Quantum Max Cut on a 4-regular graph with 9 vertices and 18 edges, with weights

On 9 qubits, hᵢⱼ = (1 − SWAPᵢⱼ)/2 projects on a singlet. Bound the top eigenvalue λ of Σ w hᵢⱼ over the 18 edges:
w = 2 on 1–8, 1–9, 2–3, 2–7, 3–7, 4–5, 4–6, 5–6, 8–9
w = 1 on 1–2, 1–4, 2–5, 3–4, 3–9, 5–8, 6–7, 6–9, 7–8

Bounds are rounded outwards (lower ones down, upper ones up). Percentages come from the printed bounds, and the share of λ that the matching achieves is rounded down.

Any state's score bounds λ from below. A maximum cut, {1,4,5,7,9} | {2,3,6,8}, misses 1–4, 1–9, 2–3, 4–5, and scores 20/2 as a product state. Singlets on the matching 1–9, 2–5, 3–7, 4–6 leave 1/4 on the other edges, and score 7 + 20/4 = 12.

From above, a star of d edges has Σh ≤ (d+1)/2, so the positive parts of 2⟨h⟩ − 1 form a fractional matching. Its dual, yᵢ + yⱼ ≥ w with y = 1 on every vertex, gives λ ≤ (27 + 9)/2 = 18.

Squares of Hermitian operators are nonnegative, and expand by h² = h and {hᵢⱼ, hᵢₖ} = (hᵢⱼ + hᵢₖ − hⱼₖ)/2. Images are under the 18 symmetries generated by (2 4)(3 5)(6 7)(8 9) and (1 2 5 8 7 6 9 3 4).
  (6 − 3(h₁₂ + h₁₄) − 2(h₁₈ + h₁₉))² = 36 − 16.5(h₁₂ + h₁₄) − 12(h₁₈ + h₁₉) − 4.5h₂₄ − 3(h₂₈ + h₂₉ + h₄₈ + h₄₉) − 2h₈₉, weight 3, 9 images
  (3 − 2(h₁₈ + h₁₉ + h₈₉))² = 9 − 6(h₁₈ + h₁₉ + h₈₉), weight 20, 3 images
The weighted sum is ≥ 0, with constant 9×3×36 + 3×20×9 = 1512. Dropping non-edges, each coefficient of −h should reach 99w:
  9 edges like 1–2: 2×3×16.5 = 99
  9 edges like 1–8: 2×3×12 + 3×2 + 20×6 = 198
So λ ≤ 1512/99 < 15.2728.

Diagonalization certifies 13.73082 ≤ λ ≤ 13.73083. Measured from the lower end, the stars are 31% off and these squares 11%. At level k of a hierarchy, a semidefinite program finds the best sum of squares of degree-k polynomials in Paulis or swaps:
  Pauli level 1 (4 moments): λ ≤ 19.8430, 45% off
  swap level 1 (34 moments): λ ≤ 14.3476, 4.5% off
  Pauli level 2 (34 moments): λ ≤ 14.1432, 3.0% off
  swap level 1 plus products of two edges (124 moments, 0.3 s): λ ≤ 13.73083, <0.001% off

Uncertified ⟨h⟩ at swap level 1 (in brackets, one of several top eigenstates, symmetrized), for one edge of each symmetry class: 0.62 (0.58) on 1–2, 0.49 (0.47) on 1–8. The relaxation puts 12.370 on the 36 pairs within {1…9}, where a total spin ≥ 1/2 allows (9 − 1)(9 + 3)/8 = 12. That constraint alone gives 14.0023, closing 56% of the gap.

Total spin 9/2 scores 0. For each lower total spin S, the top eigenvalue, and its bound from swap level 1 with ⟨hS²⟩ = S(S+1)⟨h⟩ imposed:
  S = 7/2, irrep [8,1], dimension 9 − 1 = 8: x/2 ≈ 4.940, where x³ − 24x² + 189x − 489 = 0; bound 5.169
  S = 5/2, irrep [7,2], dimension 36 − 9 = 27: 8.997; bound 9.516
  S = 3/2, irrep [6,3], dimension 84 − 36 = 48: 12.067; bound 12.497
  S = 1/2, irrep [5,4], dimension 126 − 84 = 42: 13.731; bound 13.992
Only S = 1/2 has a bound reaching λ.

By the printed squares alone, the matching achieves 12/15.2728 ≥ 78.5% of λ.